A sum of squares for a compass model in a field on an infinite comb

Each site has a spin ½ with Pauli matrices X, Y, Z, and a string is a product of these. H is the sum of h over all shifts of the site numbers by multiples of 2. Enclose the ground-state energy per cell, e₀, for
  (a) h = 2X₁X₂ − 2Z₁Z₃ − 2Y₁ − Y₂
  (b) h = −X₁X₂ − Z₁Z₃ − Z₁ − Z₂
  (c) h = 2Z₁Z₂ + 2X₁X₃ − 2X₁ − X₂ − Z₁ − Z₂

Bounds are rounded outwards (lower ones down, upper ones up). Unless stated otherwise, percentages come from the rounded numbers as printed.

(a) Giving each term its own lowest eigenvalue, e₀ ≥ −7. The aim is to write the energy as a constant plus squares A†A, whose means cannot be negative. H is unchanged by shifts. Average the ground state over them, and write ≃ between operators that then have equal means. In A†A, two strings with real coefficients leave a cross term only if they commute, and a relative factor i reverses that. Take
  A₁ = 2X₁X₂ + Y₂ − 2iX₁Z₂
    A₁†A₁ = 9 − 8Y₂ + 4X₁X₂
  A₂ = 6 − 3Z₁Z₃ + 3X₃X₄ − 2Z₃Z₅ − 4Y₃
    A₂² = 74 − 36Z₁Z₃ + 36X₃X₄ − 24Z₃Z₅ − 48Y₃ + 12Z₁Z₅ ≃ 74 − 60Z₁Z₃ + 36X₁X₂ − 48Y₁ + 12Z₁Z₅
  A₃ = 6 + 3X₁X₂ − 3Z₁Z₃ − 4Y₁ − 2Z₁Z₅
    A₃² = 74 + 36X₁X₂ − 36Z₁Z₃ − 48Y₁ − 24Z₁Z₅ + 12Z₃Z₅ ≃ 74 + 36X₁X₂ − 24Z₁Z₃ − 48Y₁ − 24Z₁Z₅
Let W = 9A₁†A₁ + 2A₂² + A₃², and compare it with the energy term by term:
operator | coefficient in W | in 72h
X₁X₂ | 9·4 + 2·36 + 36 = 144 | 144
Z₁Z₃ | 2·(−60) − 24 = −144 | −144
Y₁ | 2·(−48) − 48 = −144 | −144
Y₂ | 9·(−8) = −72 | −72
Z₁Z₅ | 2·12 − 24 = 0 | 0
1 | 9·9 + 2·74 + 74 = 303 | 0
So 72h ≃ W − 303. As ⟨W⟩ ≥ 0, e₀ ≥ −101/24 ≥ −4.2084.

For an upper bound, take the state (unnormalized, with Z = 1 on ↑), repeated every two sites:
  2|↑↑⟩ + 2i|↑↓⟩ − |↓↓⟩ on sites 1 and 2, with ⟨Y₁⟩ = 4/9, ⟨Z₁⟩ = 7/9, ⟨Y₂⟩ = 8/9, ⟨X₁X₂⟩ = −4/9
A term's mean is the product of its parts' means in the blocks. This gives ⟨h⟩ = 2·(−4/9) − 2·(7/9)·(7/9) − 2·(4/9) − 8/9 = −314/81 ≤ −3.8765.

Hence −4.2084 ≤ e₀ ≤ −3.8765, a gap of 8.6% of the trial energy's depth below the spectrum's mean (at 0). A ring of 12 sites gives −4.021 (uncertified). Of the unrounded lower bound's slack in that ring, in shares rounded to add up, the squares in turn hold 12%, 38%, 50%.

(b) Term by term, e₀ ≥ −4. Average as before. Take
  A₁ = 4 − X₁X₂ − 2Z₁ − 2Z₂ + iY₃X₄ − iZ₁Y₃X₄
    A₁†A₁ = 27 − 8X₁X₂ − 18Z₁ − 16Z₂ + 2Y₁X₂Y₃X₄ + 8Z₁Z₂
  A₂ = 3 − 3Z₁Z₃ − X₃X₄ + iY₁X₂Z₃
    A₂†A₂ = 20 − 18Z₁Z₃ − 6X₃X₄ − 6X₁X₂ − 2Y₁X₂Y₃X₄ ≃ 20 − 18Z₁Z₃ − 12X₁X₂ − 2Y₁X₂Y₃X₄
Let W = A₁†A₁ + A₂†A₂:
operator | in W | in 20h
X₁X₂ | −8 − 12 = −20 | −20
Z₁Z₃ | −18 | −20
Z₁ | −18 | −20
Z₂ | −16 | −20
Y₁X₂Y₃X₄ | 2 − 2 = 0 | 0
Z₁Z₂ | 8 | 0
1 | 27 + 20 = 47 | 0
So 20h ≃ W − 47 − 2Z₁Z₃ − 2Z₁ − 4Z₂ − 8Z₁Z₂. As ⟨W⟩ ≥ 0 and no string's mean exceeds 1 in size, e₀ ≥ (−47 − 2 − 2 − 4 − 8)/20 = −3.15.

For an upper bound, take the state, repeated every two sites:
  7|↑↑⟩ + |↓↓⟩ on sites 1 and 2, with ⟨Z₁⟩ = ⟨Z₂⟩ = 24/25, ⟨X₁X₂⟩ = 7/25
This gives ⟨h⟩ = −7/25 − (24/25)·(24/25) − 24/25 − 24/25 = −3.1216.

Hence −3.15 ≤ e₀ ≤ −3.1216, a gap of 0.91% of the trial energy's depth below the spectrum's mean (at 0). A ring of 12 sites gives −3.124. The squares hold 12%, 28%, and the leftover terms 60%.

(c) Term by term, e₀ ≥ −9. Average as before. Take
  A₁ = 3 + 4X₁X₃ − iY₁Z₂ + iX₁Y₃ − 2iX₁Y₃Z₄
    A₁†A₁ = 31 + 24X₁X₃ + 8Z₁Z₂X₃ − 8Z₃ + 16Z₃Z₄ − 4Z₄ ≃ 31 + 24X₁X₃ + 8Z₁Z₂X₃ − 8Z₁ + 16Z₁Z₂ − 4Z₂
  A₂ = 3 + 4X₁X₃ − X₁ − 2X₃ + iY₁X₃ + iZ₃Y₄ − 2iY₁Z₂X₃
    A₂†A₂ = 36 + 28X₁X₃ − 22X₁ − 20X₃ − 8Z₁ + 8X₁Y₃Y₄ + 16Z₁Z₂ + 2Z₁X₃ − 4Z₁Z₂X₃ − 4Y₃Y₄ − 4Z₂ ≃ 36 + 28X₁X₃ − 42X₁ − 8Z₁ + 8X₁Y₃Y₄ + 16Z₁Z₂ + 2Z₁X₃ − 4Z₁Z₂X₃ − 4Y₁Y₂ − 4Z₂
  A₃ = 6 + 4Z₃Z₄ − 4X₄ − 3Z₄ − iY₃Z₄ + 2iX₁Y₃Z₄
    A₃†A₃ = 82 + 48Z₃Z₄ − 48X₄ − 36Z₄ − 24Z₃ − 8X₃ + 16X₁X₃ + 8Y₃Y₄ − 16X₁Y₃Y₄ − 4X₁ ≃ 82 + 48Z₁Z₂ − 48X₂ − 36Z₂ − 24Z₁ − 12X₁ + 16X₁X₃ + 8Y₁Y₂ − 16X₁Y₃Y₄
Let W = A₁†A₁ + 2A₂†A₂ + A₃†A₃:
operator | in W | in 48h
Z₁Z₂ | 16 + 2·16 + 48 = 96 | 96
X₁X₃ | 24 + 2·28 + 16 = 96 | 96
X₁ | 2·(−42) − 12 = −96 | −96
X₂ | −48 | −48
Z₁ | −8 + 2·(−8) − 24 = −48 | −48
Z₂ | −4 + 2·(−4) − 36 = −48 | −48
Z₁Z₂X₃ | 8 + 2·(−4) = 0 | 0
X₁Y₃Y₄ | 2·8 − 16 = 0 | 0
Z₁X₃ | 2·2 = 4 | 0
Y₁Y₂ | 2·(−4) + 8 = 0 | 0
1 | 31 + 2·36 + 82 = 185 | 0
So 48h ≃ W − 185 − 4Z₁X₃. Thus e₀ ≥ (−185 − 4)/48 = −63/16 = −3.9375.

For an upper bound, take these blocks side by side, repeated every four sites:
  2|↑↑⟩ + 2|↑↓⟩ − 3|↓↑⟩ − |↓↓⟩ on sites 1 and 2, with ⟨X₁⟩ = −8/9, ⟨Z₁⟩ = −1/9, ⟨X₂⟩ = 7/9, ⟨Z₂⟩ = 4/9, ⟨Z₁Z₂⟩ = −4/9
  5|↑↑⟩ + 3|↑↓⟩ + 6|↓↑⟩ + 2|↓↓⟩ on sites 3 and 4, with ⟨X₃⟩ = 36/37, ⟨Z₃⟩ = −3/37, ⟨X₄⟩ = 27/37, ⟨Z₄⟩ = 24/37, ⟨Z₃Z₄⟩ = −8/37
The terms of h and of its shift by 2 give e₀ ≤ [2·(−4/9) + 2·(−8/9)·(36/37) − 2·(−8/9) − 7/9 + 1/9 − 4/9 + 2·(−8/37) + 2·(36/37)·(−8/9) − 2·(36/37) − 27/37 + 3/37 − 24/37]/2 = −1225/333 ≤ −3.6786.

Hence −3.9375 ≤ e₀ ≤ −3.6786, a gap of 7.0% of the trial energy's depth below the spectrum's mean (at 0). A ring of 12 sites gives −3.693. The squares hold 23%, 26%, 18%, and the leftover terms 33%.